The third gap of the optical lattice 1.5 cos 2x

An atom on the infinite line has H = −d²/dx² + V with V = 1.5 cos 2x, of period π, in recoil units. Bound the gap between bands 3 and 4.

Bounds are rounded outwards (lower ones down, upper ones up). Percentages, and bounds on the gap for this V, come from the printed numbers.

V is even, so by Floquet theory gap n lies between the levels aₙ and bₙ that grow out of cos nx and sin nx. Here they are a₃ and b₃, of antiperiod π. Adding the amplitudes gives V ≥ v = −1.5.

a₃ is the second level among cos x, cos 3x, cos 5x, …, where
V cos x = 0.75 cos x + 0.75 cos 3x
V cos 3x = 0.75 cos x + 0.75 cos 5x
V cos 5x = 0.75 cos 3x + 0.75 cos 7x
Twice the mean of f(H − E)g, for f and g up to cos 5x, is the matrix

  [1.75 − E, 0.75, 0]
  [0.75, 9 − E, 0.75]
  [0, 0.75, 25 − E]

At E = 9.0419 its pivots in Gaussian elimination (exact in sign) are −7.29, 0.0352 and −0.00370. As two are negative, min–max gives a₃ < 9.0419. On the omitted waves H − E ≥ q² + v − E, where q ≥ 7 is the wave number. So the Schur complement is at least the matrix minus Σ uuᵀ/(q² + v − E), with u each wave's column of couplings. For the lower bound take E = 9.04186:

omitted | u | denominator
cos 7x | (0, 0, 0.75) | 49 − 1.5 − 9.04186 = 38.45814

The entries that change are
(3, 3): 15.95814 − 0.5625/38.45814 ≈ 15.9435137

The pivots become −7.29, 0.0353 and 3.02×10⁻⁶. As only one is negative, a₃ ≥ 9.04186.

b₃ is the second level among sin x, sin 3x, sin 5x, …, where
V sin x = −0.75 sin x + 0.75 sin 3x
V sin 3x = 0.75 sin x + 0.75 sin 5x
V sin 5x = 0.75 sin 3x + 0.75 sin 7x
Up to sin 5x the matrix is

  [0.25 − E, 0.75, 0]
  [0.75, 9 − E, 0.75]
  [0, 0.75, 25 − E]

At E = 9.02886 its pivots are −8.78, 0.0352 and −0.00245. As two are negative, b₃ < 9.02886. For the lower bound take E = 9.02882:

omitted | u | denominator
sin 7x | (0, 0, 0.75) | 49 − 1.5 − 9.02882 = 38.47118

The entries that change are
(3, 3): 15.97118 − 0.5625/38.47118 ≈ 15.956559

The pivots become −8.78, 0.0353 and 0.00123. As only one is negative, b₃ ≥ 9.02882.

So 0.013 ≤ a₃ − b₃ ≤ 0.01308. With other numbers of waves in each sector:

waves | b₃ | a₃ | uncertainty/gap | time
2 | [9.025, 9.064] | [9.038, 9.077] | 598% | 2 ms
3 | [9.028822, 9.028855] | [9.041860, 9.041892] | 0.50% | 2 ms
4 | [9.02882387, 9.02882389] | [9.04186120, 9.04186121] | 0.00023% | 2 ms

The gap therefore lies in [0.01303731, 0.01303734].

Perturbatively, a₃ − b₃ is about twice the amplitude for scattering from wave number −3 to 3. Keeping only forward steps:
−3 → −1 → 1 → 3: 0.75×0.75×0.75/(8×8) ≈ 0.00659
Twice that is about 0.0132, which is 1.01 times the true value.

Changing one amplitude:

amplitude of cos 2x | a₃ − b₃
0.375 | [0.000205, 0.000206]
0.75 | [0.00164, 0.00165]
1.5 | [0.0130, 0.0131]
3 | [0.100, 0.101]